An organic radical with 9 nuclei, in a field

An electron spin 1/2 has H = 80 Sᶻ + Σ A S·I (model values, MHz) with 2 × ¹H (I = 1/2, A = 60), 1 × ¹H (I = 1/2, A = 12), 1 × ¹³C (I = 1/2, A = 10), 4 × ¹H (I = 1/2, A = 5) and 1 × ¹H (I = 1/2, A = 1). Bound the lowest energy E at M = Sᶻ + Σ Iᶻ = −2, 0 and 3.

Bounds are rounded outwards (lower ones down, upper ones up), and the pieces' minima and the coefficients in Hψ/ψ are rounded down. Gains and percentages come from the printed bounds.

A star of bonds has no sign problem, so by Perron–Frobenius each group's total spin K is maximal in the lowest state, K = (1, 1/2, 1/2, 2, 1/2). Give each a piece A S·K + βSᶻ − μm, with m = Sᶻ + Kᶻ. These sum to H − μM if Σβ = 80 + 4μ, and then E ≥ μM + the sum of their minima. Their lower Breit–Rabi levels are −A/4 − μm − ½√(A²(K+½)² + 2Aβm + β²), or AK/2 ± β/2 − μm in the stretched states m = ±(K+½). With μ = 0, β = (55, 12, 10, 2, 1) gives E ≥ −75.053 − 11.486 − 9.572 − 8.147 − 0.958 = −105.216 at every M.

Barta's bound is E ≥ min Hψ/ψ for any ψ > 0, with the off-diagonal elements made negative. View a group as 2K qubits with n up, and take ψ = Π zⁿ. To the diagonal energy, flip-flops add −Σ|A|z(2K − n)/2 with the electron up, and −Σ|A|n/(2z) with it down.

M = −2. The basis state Sᶻ = −1/2, Kᶻ = (1, 1/2, −1/2, −2, −1/2) gives E ≤ −(80 + 60×1 + 12×1/2 − 10×1/2 − 5×2 − 1×1/2)/2 = −65.25. With μ = −9 the minima are:
  A = 60, β = 36.4, at m = 1/2: −15 + 4.5 − ½√(90² + 2184 + 36.4²) ≥ −64.373
  A = 12, β = 9, at m = −1 (stretched): 3 − 4.5 − 9 ≥ −10.500
  A = 10, β = 2.2, at m = 0: −2.5 − ½√(10² + 2.2²) ≥ −7.620
  A = 5, β = 4.9, at m = −5/2 (stretched): 5 − 2.45 − 22.5 ≥ −19.950
  A = 1, β = −8.5, at m = 0: −0.25 − ½√(1² + 8.5²) ≥ −4.530
So E ≥ −64.373 − 10.500 − 7.620 − 19.950 − 4.530 + 18 = −88.973. With z = (1.6, 1.2, 0.86, 0.3, 1), Hψ/ψ is at least:
  electron up, Σn = 2: −111.75 + 78n₁ + 13.2n₂ + 9.3n₃ + 3.25n₄ + n₅, least at (0, 0, 0, 1, 1): −107.5
  electron down, Σn = 3: 0.75 − 48.75n₁ − 11n₂ − 10.814n₃ − 10.834n₄ − n₅, least at (2, 1, 0, 0, 0): −107.75
So E ≥ −107.75 by Barta. Diagonalizing 31 states certifies [−81.4793, −81.4792], with ⟨Kᶻ⟩ ≈ (0.85, 0.32, −0.34, −1.96, −0.50).

M = 0. The basis state Sᶻ = −1/2, Kᶻ = (1, 1/2, 1/2, −1, −1/2) gives E ≤ −(80 + 60×1 + 12×1/2 + 10×1/2 − 5×1 − 1×1/2)/2 = −72.75. With μ = −2.46 the minima are:
  A = 60, β = 40, at m = 1/2: −15 + 1.23 − ½√(90² + 2400 + 40²) ≥ −68.770
  A = 12, β = 10, at m = 0: −3 − ½√(12² + 10²) ≥ −10.811
  A = 10, β = 8, at m = 0: −2.5 − ½√(10² + 8²) ≥ −8.904
  A = 5, β = 14, at m = −3/2: −1.25 − 3.69 − ½√(12.5² − 210 + 14²) ≥ −10.904
  A = 1, β = −1.84, at m = 0: −0.25 − ½√(1² + 1.84²) ≥ −1.298
So E ≥ −68.770 − 10.811 − 8.904 − 10.904 − 1.298 = −100.687. With z = (1.7, 1.7, 1.7, 1.7, 1), Hψ/ψ is at least:
  electron up, Σn = 4: −138.95 + 81n₁ + 16.2n₂ + 13.5n₃ + 6.75n₄ + n₅, least at (0, 0, 0, 3, 1): −117.7
  electron down, Σn = 5: 0.75 − 47.648n₁ − 9.53n₂ − 7.942n₃ − 3.971n₄ − n₅, least at (2, 1, 1, 1, 0): −115.989
So E ≥ −117.7 by Barta. Diagonalizing 46 states certifies [−87.4204, −87.4203], with ⟨Kᶻ⟩ ≈ (0.89, 0.48, 0.47, −0.94, −0.50).

M = 3. The basis state Sᶻ = −1/2, Kᶻ = (1, 1/2, 1/2, 2, −1/2) gives E ≤ −(80 + 60×1 + 12×1/2 + 10×1/2 + 5×2 − 1×1/2)/2 = −80.25. With μ = −0.7 the minima are:
  A = 60, β = 51, at m = 1/2: −15 + 0.35 − ½√(90² + 3060 + 51²) ≥ −73.304
  A = 12, β = 11, at m = 0: −3 − ½√(12² + 11²) ≥ −11.140
  A = 10, β = 10, at m = 0: −2.5 − ½√(10² + 10²) ≥ −9.572
  A = 5, β = 4.2, at m = 3/2: −1.25 + 1.05 − ½√(12.5² + 63 + 4.2²) ≥ −7.896
  A = 1, β = 1, at m = 0: −0.25 − ½√(1² + 1²) ≥ −0.958
So E ≥ −73.304 − 11.140 − 9.572 − 7.896 − 0.958 − 2.1 = −104.97. With z = (2.16, 14.8, 18, 36.9, 1), Hψ/ψ is at least:
  electron up, Σn = 7: −678.65 + 94.8n₁ + 94.8n₂ + 95n₃ + 94.75n₄ + n₅, least at (2, 0, 0, 4, 1): −109.05
  electron down, Σn = 8: 0.75 − 43.889n₁ − 6.406n₂ − 5.278n₃ − 2.568n₄ − n₅, least at (2, 1, 1, 4, 0): −108.984
So E ≥ −109.05 by Barta. Diagonalizing 17 states certifies [−93.3001, −93.3000], with ⟨Kᶻ⟩ ≈ (0.92, 0.50, 0.50, 2.00, −0.50).

Each bound's distance from the upper end of E's enclosure, relative to that end's gain below the basis state. The last two bounds optimize a log ψ that is quadratic in the n's:
M | gain | pieces | Barta | quadratic, lower | quadratic, upper
−2 | 16.2292 | 46% | 162% | −82.40 (5.7%) | −81.4745 (0.029%)
0 | 14.6703 | 90% | 206% | −88.33 (6.2%) | −87.4120 (0.057%)
3 | 13.05 | 89% | 121% | −93.3001 (<0.01%) | −93.3000 (<0.01%)